Density-matrix bounds for LiNH as the N–H bond stretches, (7e, 9o)

The model geometry is linear, with these bond lengths in Å: Li–N 1.68; N–H 1.02. From there N–H is set to r = 0.9, 1.02, 1.2, 1.5, 1.7, 2 and 2.6 Å, the pieces moving rigidly. At each point H is the Coulomb Hamiltonian of 7 electrons in the 9 natural orbitals of a ²B₂ CASSCF/cc-pVDZ solution, with 2 inner orbitals (2 a₁) kept full. This finite model is defined by its integrals in double precision, and its lower bounds say nothing about the continuum.

Orbitals at 1.02 Å (C2v labels; main atomic weights; outer means beyond the valence shells):
1 (a₁): mainly s (σ); N 2s 80%, H 1s 15%
2 (a₁): σ(N–H); N 2p 68%, H 1s 26%
3 (b₁), 4 (b₂): N 2pπ
5 (b₁): partly outer N pπ
6 (a₁): σ*(N–H); H 1s 51%, N 2p 30%
7 (a₁): partly outer σ
8 (b₂): partly outer N pπ
9 (a₁): outer N d

E(r) is H's lowest doublet eigenvalue, in millihartree (mEh) from −62.422 hartree. The correlation energy will mean its depth below Φ, the high-spin determinant of these orbitals with most weight in that state. How do the lower bounds hold up along this path, and what do they prove about its shape?

Energy bounds are rounded outwards (lower ones down, upper ones up). The gaps and percentages that follow come from the printed numbers.

⟨H⟩ is linear in the one- and two-electron density matrices (the moments), so its minimum under conditions that every state obeys is a lower bound, here certified in interval arithmetic. The minimizing moments are called the optimum. With annihilators a, occupations n = a†a and their total N, ⟨B†B⟩ ≥ 0 for any linear combination B of monomials aa (D), a†a† (Q) or a†a (G). For aaa (T1) or a†aa (T2), the three-electron terms cancel in ⟨B†B + BB†⟩ ≥ 0. With S_z = S = 1/2, the sum rules are ⟨X(N↑ − 4)⟩ = ⟨X(N↓ − 3)⟩ = ⟨XS₊⟩ = 0 for X = 1 or a†a.

Full CI gives the trial state Ψ (²B₂), which is numerically exact, so the gaps below are the lower bounds' own slack.
r | natural occupations | weight of Φ | correlation energy | E ≤
0.9 Å | 1.98 1.97 1.97 0.99 0.03 0.02 0.02 0.01 0.00 | 0.96 | 102 | −88.419
1.02 Å | 1.98 1.97 1.97 0.99 0.03 0.03 0.02 0.01 0.00 | 0.95 | 107 | −106.321
1.2 Å | 1.98 1.96 1.96 0.99 0.04 0.03 0.02 0.01 0.00 | 0.94 | 114 | −91.350
1.5 Å | 1.98 1.96 1.90 0.99 0.10 0.04 0.02 0.01 0.00 | 0.91 | 130 | −38.248
1.7 Å | 1.98 1.96 1.82 0.99 0.18 0.04 0.02 0.01 0.01 | 0.87 | 144 | −6.878
2 Å | 1.98 1.96 1.65 0.99 0.35 0.04 0.02 0.01 0.01 | 0.77 | 173 | 23.381
2.6 Å | 1.98 1.96 1.29 0.99 0.71 0.04 0.02 0.01 0.01 | 0.53 | 243 | 44.692
At 2.6 Å, Φ is a poor reference. It may lie well above the Hartree–Fock determinant, which would make the relative gaps there look smaller.

Lower bounds, with each gap as a share of the correlation energy:
r | DQ | DQG | DQG+T1 | DQG+T1+T2
0.9 Å | −674 (574%) | −107.31 (19%) | −99.15 (11%) | −88.814 (0.39%)
1.02 Å | −723 (576%) | −126.07 (18%) | −117.58 (11%) | −106.772 (0.42%)
1.2 Å | −747 (575%) | −112.4 (18%) | −103.51 (11%) | −91.899 (0.48%)
1.5 Å | −735 (536%) | −61.7 (18%) | −52.21 (11%) | −38.945 (0.54%)
1.7 Å | −740 (509%) | −30.4 (16%) | −20.90 (9.7%) | −7.619 (0.51%)
2 Å | −772 (460%) | −1.8 (15%) | 7.58 (9.1%) | 22.478 (0.52%)
2.6 Å | −806 (350%) | 18.7 (11%) | 26.76 (7.4%) | 43.706 (0.41%)
mean seconds | 1.2 | 1.9 | 3.7 | 31

Next is the DQG optimum, uncertified. An eigenvalue is the least value of a condition's mean square over B with coefficients of norm 1 (– if above −10⁻⁵). At every point another doublet is so close that the optimum may resemble a mixture of states.
r | DQG gap | largest difference from Ψ's occupations | T1 eigenvalue | T2 eigenvalue | gap closed by T1
0.9 Å | 18.891 | 0.31 | −0.0062 | −0.011 | 43%
1.02 Å | 19.749 | 0.31 | −0.0067 | −0.012 | 43%
1.2 Å | 21.05 | 0.32 | −0.0073 | −0.013 | 42%
1.5 Å | 23.452 | 0.35 | −0.0094 | −0.015 | 40%
1.7 Å | 23.522 | 0.34 | −0.013 | −0.018 | 40%
2 Å | 25.181 | 0.34 | −0.022 | −0.036 | 37%
2.6 Å | 25.992 | 0.33 | −0.015 | −0.030 | 31%

At 1.02 Å, Ψ has the leading weights |222100000⟩ 0.951, |220120000⟩ 0.0069, |202102000⟩ 0.0058 (digits are occupations of that point's natural orbitals, in order). The DQG optimum violates T1, for example on orbitals 2 [σ(N–H)] and 3, 4 [N 2pπ]. For B = a₄↓a₃↓a₂↓ (braces are anticommutators), {B†, B} = n₂↓n₃↓n₄↓ + (1−n₂↓)(1−n₃↓)(1−n₄↓) = 1 − n₂↓ − n₃↓ − n₄↓ + n₂↓n₃↓ + n₂↓n₄↓ + n₃↓n₄↓ has the mean 0.0039 in Ψ, but −0.0018 in that optimum. Alone, this inequality gives E ≥ −126.04, closing 0.2% of the gap.

That optimum also violates T2, for example on orbitals 3, 4 [N 2pπ] and 8 [partly outer N pπ]. For B = a†₃↓a₈↑a₄↑, {B†, B} = (1−n₃↓)n₄↑n₈↑ + n₃↓(1−n₄↑)(1−n₈↑) = n₃↓ − n₃↓n₄↑ − n₃↓n₈↑ + n₄↑n₈↑ has the mean 0.003 in Ψ, but −0.002 in that optimum. Alone, this inequality gains next to nothing.

At 2.6 Å, where the DQG gap is largest in mEh, Ψ has the leading weights |222100000⟩ 0.531, |220120000⟩ 0.249, |221110000⟩ 0.178. The DQG optimum violates T1, for example on orbitals 2 [N 2pπ], 3 [σ(N–H)], 5 [σ*(N–H)] and 6 [partly outer N pπ]. Take B₁ = a₆↑a₅↑a₂↓ and B₂ = a₆↑a₃↓a₂↑.
rounded mean of | Ψ | DQG
{B₁†, B₁} = n₂↓n₅↑n₆↑ + (1−n₂↓)(1−n₅↑)(1−n₆↑) = 1 − n₂↓ − n₅↑ − n₆↑ + n₂↓n₅↑ + n₂↓n₆↑ + n₅↑n₆↑ | 0.008 | 0.198
{B₂†, B₂} = n₂↑n₃↓n₆↑ + (1−n₂↑)(1−n₃↓)(1−n₆↑) | 0.003 | 0.025
{B₁†, B₂} = [n₆↑ + (1−n₆↑)]a†₂↓a†₅↑a₃↓a₂↑ = a†₂↓a†₅↑a₃↓a₂↑ | 0.001 | 0.083
In the last column the cross term's size exceeds the Cauchy–Schwarz limit √(0.198×0.025) = 0.070. For B = B₁ − 2B₂, ⟨B†B + BB†⟩ = 0.198 + 4×0.025 − 4×0.083 = −0.034, against 0.016 in Ψ. Alone, this 2×2 block gains next to nothing.

That optimum also violates T2, for example on orbitals 2 [N 2pπ], 3 [σ(N–H)], 4 [N 2pπ] and 5 [σ*(N–H)]. Take B₁ = a†₃↑a₄↓a₂↓ and B₂ = a†₅↑a₄↓a₂↓.
rounded mean of | Ψ | DQG
{B₁†, B₁} = n₂↓(1−n₃↑)n₄↓ + (1−n₂↓)n₃↑(1−n₄↓) = n₃↑ − n₂↓n₃↑ + n₂↓n₄↓ − n₃↑n₄↓ | 0.010 | 0.035
{B₂†, B₂} = n₂↓n₄↓(1−n₅↑) + (1−n₂↓)(1−n₄↓)n₅↑ | 0.008 | 0.013
{B₁†, B₂} = −[n₂↓n₄↓ − (1−n₂↓)(1−n₄↓)]a†₅↑a₃↑ = (1 − n₂↓ − n₄↓)a†₅↑a₃↑ | 0.004 | 0.028
In the last column the cross term's size exceeds the Cauchy–Schwarz limit √(0.035×0.013) = 0.021. For B = B₁ − B₂, ⟨B†B + BB†⟩ = 0.035 + 0.013 − 2×0.028 = −0.008, against 0.010 in Ψ. Alone, this 2×2 block gains next to nothing.

One point's lower bound and another's upper bound enclose E(2.6 Å) − E(1.02 Å), which the trial energies put at 151.013.
conditions | at least | at most | width over that
DQG | 18.7 − (−106.321) = 125.021 | 44.692 − (−126.07) = 170.762 | 30%
DQG+T1 | 26.76 − (−106.321) = 133.081 | 44.692 − (−117.58) = 162.272 | 19%
DQG+T1+T2 | 43.706 − (−106.321) = 150.027 | 44.692 − (−106.772) = 151.464 | 0.95%
DQG+T1 proves that 1.02 Å is the lowest of these points in this orbital space, whereas DQG cannot rule out 0.9 Å or 1.2 Å.